Moment hierarchy for the spin-1/2 XXZ model on a bond-depleted face-centred cubic lattice, J = (−1, 0.2), Δ = 0.5

Spins 1/2 with Pauli matrices X, Y, Z sit on an infinite face-centred cubic lattice with 1/6 of its bonds removed. Its 3D cell has two sites (A, B), and B(−1,0,0) is B shifted by (−1,0,0) cells. Each cell's ten bonds form two symmetry classes:
class 1, J₁ = −1: A–B, A–B(−1,0,0), A–B(0,1,0), A–B(0,0,1), A–B(−1,1,0), A–B(−1,0,1), A–B(0,1,1), A–B(−1,1,1) (making a connected net)
class 2, J₂ = 0.2: A–A(1,0,0), A–A(0,1,0) (making sheets)
H = Σ J (XᵢXⱼ + YᵢYⱼ + Δ ZᵢZⱼ) counts each bond once, with Δ = 0.5. Bound the ground-state energy per site, e.

Bounds and proved ranges are rounded outwards (lower ends down, upper ends up), and a tiny safety margin can shift even round values. Gaps and percentages come from the printed numbers.

Let t₁, t₂ be the means of ⟨XX + YY⟩ over each class and z₁, z₂ those of ⟨ZZ⟩ over each class. Then e = −4t₁ + 0.2 t₂ − 2z₁ + 0.1 z₂. Averaged over spin rotations about z, a bond has ⟨XX⟩ = ⟨YY⟩ = t/2. Squares give a first bound. Products are symmetrized, so that anticommuting strings cancel, and a string outside H is bounded by ±1.
Call A site 0 and B, B(−1,0,0), B(0,1,0), B(0,0,1), B(−1,1,0), B(−1,0,1), B(0,1,1), B(−1,1,1), A(1,0,0), A(−1,0,0), A(0,1,0), A(0,−1,0) sites 1 to 12, with T₁ = X₀X₁+X₀X₂+X₀X₃+X₀X₄+X₀X₅+X₀X₆+X₀X₇+X₀X₈+Y₀Y₁+Y₀Y₂+Y₀Y₃+Y₀Y₄+Y₀Y₅+Y₀Y₆+Y₀Y₇+Y₀Y₈, T₂ = X₀X₉+X₀X₁₀+X₀X₁₁+X₀X₁₂+Y₀Y₉+Y₀Y₁₀+Y₀Y₁₁+Y₀Y₁₂, T₃ = Z₀Z₁+Z₀Z₂+Z₀Z₃+Z₀Z₄+Z₀Z₅+Z₀Z₆+Z₀Z₇+Z₀Z₈ and T₄ = Z₀Z₉+Z₀Z₁₀+Z₀Z₁₁+Z₀Z₁₂. For V = −12.69 + 0.64 T₁ + T₂ + 0.19 T₃ − 0.33 T₄,
  0 ≤ V² = 161.0361 − 16.2432 T₁ − 25.38 T₂ − 4.8222 T₃ + 8.3754 T₄ + 0.4096 T₁² + 1.28 T₁T₂ + 0.2432 T₁T₃ − 0.4224 T₁T₄ + T₂² + 0.38 T₂T₃ − 0.66 T₂T₄ + 0.0361 T₃² − 0.1254 T₃T₄ + 0.1089 T₄².
On average T₁ = 8t₁, T₂ = 4t₂, T₃ = 8z₁, T₄ = 4z₂, T₁² ≤ 128 − 16z₁, T₁T₂ ≤ 32 + 16t₁, T₁T₃ = −8t₁, T₁T₄ = 0, T₂² ≤ 32 − 8z₂, T₂T₃ = 0, T₂T₄ = −4t₂, T₃² ≤ 64, T₃T₄ ≥ −16 + 16z₁ and T₄² ≤ 16, so −111.4112 t₁ − 98.88 t₂ − 47.1376 z₁ + 25.5016 z₂ ≥ −292.4841.
Call B site 0 and A, A(1,0,0), A(0,−1,0), A(0,0,−1), A(1,−1,0), A(1,0,−1), A(0,−1,−1), A(1,−1,−1) sites 1 to 8, with T₁ = X₀X₁+X₀X₂+X₀X₃+X₀X₄+X₀X₅+X₀X₆+X₀X₇+X₀X₈+Y₀Y₁+Y₀Y₂+Y₀Y₃+Y₀Y₄+Y₀Y₅+Y₀Y₆+Y₀Y₇+Y₀Y₈ and T₂ = Z₀Z₁+Z₀Z₂+Z₀Z₃+Z₀Z₄+Z₀Z₅+Z₀Z₆+Z₀Z₇+Z₀Z₈. For V = −10.75 + T₁ + 0.43 T₂,
  0 ≤ V² = 115.5625 − 21.5 T₁ − 9.245 T₂ + T₁² + 0.86 T₁T₂ + 0.1849 T₂².
On average T₁ = 8t₁, T₂ = 8z₁, T₁² ≤ 96 + 16t₂ − 16z₁, T₁T₂ = −8t₁ and T₂² ≤ 48 + 16z₂, so −178.88 t₁ + 16t₂ − 89.96 z₁ + 2.9584 z₂ ≥ −220.4377.
Multiplying by 0.00145 and 0.02146 and adding gives e ≥ −5.1547 + R, with the remainder R = 0.00032 t₁ + 0.00002 t₂ − 0.00111 z₁ − 0.00047 z₂ (rounded away from zero). Since t₁ ≥ −2, t₂ ≥ −2, z₁ ≤ 1 and z₂ ≤ 1, R ≥ −0.00226. So e ≥ −5.1570.

Any state bounds e from above. These repeat a unit along the given cell vectors, perhaps with commuting or disjoint gates on top, so that interval arithmetic can evaluate them on the infinite lattice.
optimized unit | repeated by | e ≤
two unentangled spins | (1,0,0) (0,1,0) (0,0,1) | −3.8 + 10⁻⁶
two spins with 10 commuting gates exp(−iθSᶻSᶻ), one a bond, in local axes | (1,0,0) (0,1,0) (0,0,1) | −3.8373
one 16-site cluster | (2,0,−1) (1,1,1) (0,2,−1) | −3.8203
one 16-site cluster joined by four 4-site gates | (2,−1,1) (1,2,0) (1,−1,−1) | −3.8299

The matrix ⟨P†Q⟩ over any list of operators is positive semidefinite in every state. A ground state averaged over symmetries keeps its energy, so entries can be equated under translations and 16 point operations, and many vanish or coincide by spin symmetries and time reversal. Optimizing over the remaining entries, or moments, is a semidefinite program, whose dual certificate is verified in interval arithmetic. Lists are centred on A and B, with 1 included, and reach is the sum of an operator's sites' distances from the centre, in bonds. For example, with A, B, A(1,0,0), B(−1,0,0) as sites 0 to 3, the matrix's real part includes
P \ Q | X₀ | X₁ | X₂ | iZ₀Y₂ | iZ₀Y₃
X₀ | 1 | (1/2)t₁ | (1/2)t₂ | (1/2)t₂ | (1/2)t₁
X₁ | (1/2)t₁ | 1 | (1/2)t₁ | 0 | 0
X₂ | (1/2)t₂ | (1/2)t₁ | 1 | −z₂ | 0
iZ₀Y₂ | (1/2)t₂ | 0 | −z₂ | 1 | ⟨Y₂Y₃⟩
iZ₀Y₃ | (1/2)t₁ | 0 | 0 | ⟨Y₂Y₃⟩ | 1

rung | operators added (how many at each centre) | moments | e ≥ | relative gap to −3.8373 | uncertified t₁, t₂, z₁, z₂ | seconds
1 | X, Y, Z to reach 1 (39+27); H's own bond strings to reach 1 (36+24) | 26 | −4.0113 | 4.5% | 1.11, 0.95, −0.12, −0.0003 | <0.1
2 | X, Y, Z to reach 3 (441+429); H's own bond strings to reach 2 (84+48) | 385 | −3.9962 | 4.1% | 1.11, 1.00, −0.12, −0.02 | 1
3 | other Pauli strings on bonds to reach 2 (168+96) | 505 | −3.8864 | 1.3% | 1.05, 0.99, −0.07, −0.01 | 2
4 | products of spins two steps apart to reach 2 (828+558) | 3120 | −3.8648 | 0.72% | 1.04, 1.00, −0.05, −0.01 | 21

Starting from rung 3's −3.8864, each group of operators is either dropped or extended by one shell, and the extensions' gains were used to choose rung 4:
operators | e ≥ if dropped | next reach (how many) | moments | e ≥ if extended
X, Y, Z | −3.9967 | not run | – | –
H's own bond strings | −3.8864 | 3 (288+264) | 1303 | −3.8864
other Pauli strings on bonds | −3.9962 | 3 (576+528) | 1474 | −3.8785
products of spins two steps apart | absent | 2 (828+558) | 3120 | −3.8648
Dropping X, Y, Z costs most, 0.1103 or 225% of that rung's gap. Of the extensions that were run, that of products of spins two steps apart gains most, 0.0216 or 44% of that rung's gap.

Rung 4 raises the −5.1570 worked out above to −3.8648, with a separate certificate that isn't printed. So −3.8648 ≤ e ≤ −3.8373, which is 0.0373 to 0.0648 below the unentangled state's −3.8. Minimizing and maximizing a mean under rung 3 and e ≤ −3.8373 bounds it too.
symmetry-averaged mean | rung 4, uncertified | best trial state | proved range
t₁ | 1.042 | 1.028 | 1.018 to 1.062
t₂ | 1.001 | 0.998 | 0.850 to 1.075
z₁ | −0.052 | −0.037 | not run
z₂ | −0.011 | −0.004 | −0.114 to 0.093
XX on A–A(0,0,1) (2 steps) | 0.507 | not run | 0.408 to 0.598
XX on A–A(1,1,0) (2 steps) | 0.498 | not run | 0.429 to 0.559
XX on A–B(0,0,−1) (3 steps) | 0.500 | not run | 0.413 to 0.557
XX on A–B(1,−1,0) (3 steps) | 0.495 | not run | not run

At other values of Δ, rung 3 and a state with commuting gates, its repeating unit and angles chosen afresh for each row, give these bounds, beside the rung's uncertified means:
Δ | e ≥ | e ≤ | relative gap | t₁ | t₂ | z₁ | z₂ | XX on A–A(0,0,1)
−0.1 | −4.0917 | −3.9788 | 2.8% | 1.06 | 0.96 | −0.10 | 0.01 | 0.51
0.1 | −4.0141 | −3.9201 | 2.4% | 1.06 | 0.96 | −0.09 | 0.01 | 0.52
0.3 | −3.9449 | −3.8728 | 1.9% | 1.06 | 0.98 | −0.08 | 0.002 | 0.52
0.7 | −3.8406 | −3.8135 | 0.71% | 1.04 | 1.01 | −0.05 | −0.01 | 0.52
0.9 | −3.8094 | −3.8014 | 0.21% | 1.03 | 1.02 | −0.03 | −0.02 | 0.51
1.3 | −4.9401 | −4.9399 | 0.0040% | 0.00 | 0.00 | 1.00 | 1.00 | 0.00